Uncertainty principles compared for a linear-plus-quartic potential in three dimensions

A particle in three dimensions has H = −∇² + V with V = 4r⁴ + 4r (ħ²/2m = 1). E₀ is its lowest energy with angular momentum ℓ = 1. Find which inequalities for the kinetic energy T bound E₀, and how well.

Bounds are rounded outwards (lower ones down, upper ones up). Gaps and percentages come from the rounded numbers as printed.

Writing ψ = rYf(r), with Y a spherical harmonic, makes f a radial function in 5 dimensions, with ∇²f = f″ + 4f′/r and weight r⁴.

The radial field r^q has divergence (q + 4)r^(q − 1), so Cauchy–Schwarz gives 4T⟨r^(2q)⟩ ≥ (q + 4)²⟨r^(q − 1)⟩². The power means ⟨r^k⟩^(1/k) grow with k.

Hardy, q = −1. T ≥ (9/4)⟨1/r²⟩, so H ≥ U = 4r⁴ + 4r + 9/(4r²), and
  r²(U − 41/5) = 4r⁶ + 4r³ − 41r²/5 + 9/4 = (r − 3/4)²(4r⁴ + 6r³ + 27r²/4 + 32r/3 + 4) + r³/12 + r²/320 ≥ 0
gives E₀ ≥ 41/5 = 8.2.

Coulomb, q = 0. With s = 1/⟨1/r⟩, T ≥ 4/s², while ⟨r⁴⟩ ≥ s⁴ and ⟨r⟩ ≥ s. So ⟨H⟩ ≥ F = 4s⁴ + 4s + 4/s², and
  s²(F − 11) = 4s⁶ + 4s³ − 11s² + 4 = (s − 5/6)²(4s⁴ + 20s³/3 + 25s²/3 + 358s/27 + 48119/14661) + (13225/6516)(s − 953/1035)² ≥ 0
gives E₀ ≥ 11.

Intermediate, q = 1/2. With s = ⟨r⟩, ⟨1/√r⟩² ≥ 1/s and T ≥ 81/(16s²), while ⟨r⁴⟩ ≥ s⁴ and ⟨r⟩ = s. So ⟨H⟩ ≥ F = 4s⁴ + 4s + 81/(16s²), and
  s²(F − 49/4) = 4s⁶ + 4s³ − 49s²/4 + 81/16 = (s − 7/8)²(4s⁴ + 7s³ + 147s²/16 + 471s/32 + 6629/1024) + 245s/4096 + 6955/65536 ≥ 0
gives E₀ ≥ 49/4 = 12.25.

Heisenberg, q = 1. With s = √⟨r²⟩, T ≥ 25/(4s²). But ⟨r⟩ ≤ s points the wrong way for 4r, so the minimum of 4s⁴ + 4s + 25/(4s²), about 13.93, is not shown to be a bound.

Upper bound. The mean energy of any trial state is at least E₀. The state f = e^(−a²r²/2) has ⟨rⁿ⁺²⟩/⟨rⁿ⟩ = (n + 5)/(2a²) and ⟨r⟩ = 8/(3√π·a), and kinetic energy 5a²/2. So ⟨H⟩ = 5a²/2 + 35/a⁴ + 32/(3√π·a), which has a minimum near a = 1.81, and a = 9/5 gives E₀ ≤ 81/10 + 21875/6561 + 160/(27√π) < 14.78.

So 12.25 ≤ E₀ ≤ 14.78, a gap of 17% of the height above the bottom of the well. Numerically (uncertified) E₀ ≈ 14.720. On the same scale the lower bounds 8.20, 11.00 and 12.25 miss it by 44%, 25% and 17%, and the upper by 0.41%.